A sum of squares for a Heisenberg magnet on two fused pentagons

Site i has spin sᵢ and spin vector Sᵢ (ħ = 1). Enclose the lowest eigenvalue E₀ of
  H = 3S₁·S₂ + 3S₁·S₅ + 5S₁·S₈ + 2S₂·S₃ + 2S₃·S₄ + 5S₄·S₅ + 3S₅·S₆ + 2S₆·S₇ + 2S₇·S₈, with all spins 1/2

Bounds are rounded outwards (lower ones down, upper ones up). Percentages come from the rounded numbers as printed.

The aim is to write the energy as a constant plus squares A†A, whose means cannot be negative. Write [i j] for 4Sᵢ·Sⱼ. For spins ½, [i j]² = 3 − 2[i j] and [i j][j k] + [j k][i j] = 2[i k]. H is unchanged by the site permutation (1 5)(2 6)(3 7)(4 8). Average the ground state over the group that this generates, and write ≃ between operators that then have equal means. Let K = 4H ≃ 6[1 2] + 3[1 5] + 10[1 8] + 4[2 3] + 4[3 4], and take
  A₁ = [1 6] + [1 7]
    A₁² = 6 − 2[1 6] + 2[6 7] − 2[1 7] ≃ 6 − 2[1 6] + 2[2 3] − 2[1 7]
  A₂ = 3[1 8] − 3[6 7] − 4[6 8] − 2[7 8]
    A₂² = 114 − 18[1 8] − 18[1 8][6 7] − 24[1 6] − 12[1 7] − 2[6 7] + 16[7 8] − 20[6 8] ≃ 114 − 18[1 8] − 18[1 8][6 7] − 24[1 6] − 12[1 7] − 2[2 3] + 16[3 4] − 20[2 4]
  A₃ = 5 + [5 6] − [5 8] + [6 7] − 2[6 8]
    A₃² = 46 + 12[5 6] − 16[5 8] + 8[6 7] − 30[6 8] + 2[5 7] − 2[5 8][6 7] − 4[7 8] ≃ 46 + 12[1 2] − 16[1 4] + 8[2 3] − 30[2 4] + 2[1 3] − 2[1 4][2 3] − 4[3 4]
  A₄ = 10 + 2[1 2] + [1 5] + 3[1 8]
    A₄² = 142 + 32[1 2] + 18[1 5] + 42[1 8] + 4[2 5] + 12[2 8] + 6[5 8] ≃ 142 + 32[1 2] + 18[1 5] + 42[1 8] + 4[1 6] + 12[2 8] + 6[1 4]
  A₅ = 9 + 2[1 8] + [6 7] + [6 8] + 2[7 8]
    A₅² = 111 + 28[1 8] + 20[6 7] + 20[6 8] + 30[7 8] + 4[1 8][6 7] + 4[1 6] + 8[1 7] ≃ 111 + 28[1 8] + 20[2 3] + 20[2 4] + 30[3 4] + 4[1 8][6 7] + 4[1 6] + 8[1 7]
Let W = 18A₁² + 2A₂² + 4A₃² + 12A₄² + 9A₅², and compare it with the energy term by term:
operator | coefficient in W | in 72K
[1 2] | 4·12 + 12·32 = 432 | 432
[1 5] | 12·18 = 216 | 216
[1 8] | 2·(−18) + 12·42 + 9·28 = 720 | 720
[2 3] | 18·2 + 2·(−2) + 4·8 + 9·20 = 244 | 288
[3 4] | 2·16 + 4·(−4) + 9·30 = 286 | 288
[1 6] | 18·(−2) + 2·(−24) + 12·4 + 9·4 = 0 | 0
[1 7] | 18·(−2) + 2·(−12) + 9·8 = 12 | 0
[1 8][6 7] | 2·(−18) + 9·4 = 0 | 0
[2 4] | 2·(−20) + 4·(−30) + 9·20 = 20 | 0
[1 4] | 4·(−16) + 12·6 = 8 | 0
[1 3] | 4·2 = 8 | 0
[1 4][2 3] | 4·(−2) = −8 | 0
[2 8] | 12·12 = 144 | 0
1 | 18·6 + 2·114 + 4·46 + 12·142 + 9·111 = 3223 | 0
So 72K ≃ W − 3223 + 44[2 3] + 2[3 4] − 12[1 7] − 20[2 4] − 8[1 4] − 8[1 3] + 8[1 4][2 3] − 144[2 8]. As ⟨W⟩ ≥ 0 and each bracket is −3 or 1, 4E₀ ≥ (−3223 − 132 − 6 − 12 − 20 − 8 − 8 − 24 − 144)/72 = −3577/72 ≥ −49.6806.

For an upper bound, take 3a − b − c, where a = (1,8)(2,3)(4,5)(6,7), b = (1,2)(3,8)(4,5)(6,7), c = (1,8)(2,3)(4,7)(5,6) are products of singlets (↑↓ − ↓↑)/√2. Between two of them, Sᵢ·Sⱼ is −3/4 or 3/4 times the overlap if their bonds link i to j in an odd or even number of steps, and otherwise 0. So
  ⟨a|H|a⟩ = (3/4)(−5 − 2 − 5 − 2) = −21/2
  ⟨a|b⟩ = −1/2, ⟨a|H|b⟩ = (−3/8)(−3 − 5 − 2 − 5 − 2) = 51/8
  ⟨a|c⟩ = −1/2, ⟨a|H|c⟩ = (−3/8)(−5 − 2 − 5 − 3 − 2) = 51/8
  ⟨b|H|b⟩ = (3/4)(−3 − 5 − 2) = −15/2
  ⟨b|c⟩ = 1/4, ⟨b|H|c⟩ = (3/16)(−3 − 5 − 2 − 5 − 3 − 2) = −15/4
  ⟨c|H|c⟩ = (3/4)(−5 − 2 − 3) = −15/2
and ⟨H⟩ = [9·(−21/2) − 6·(51/8) − 6·(51/8) − 15/2 + 2·(−15/4) − 15/2]/[9 − 6·(−1/2) − 6·(−1/2) + 1 + 2·(1/4) + 1] = −387/35 ≤ −11.0571.

Hence −12.4202 ≤ E₀ ≤ −11.0571, a gap of 12% of the trial energy's depth below the spectrum's mean (at 0). Numerically (uncertified) E₀ ≈ −11.4234, so the lower bound has 73% of the slack.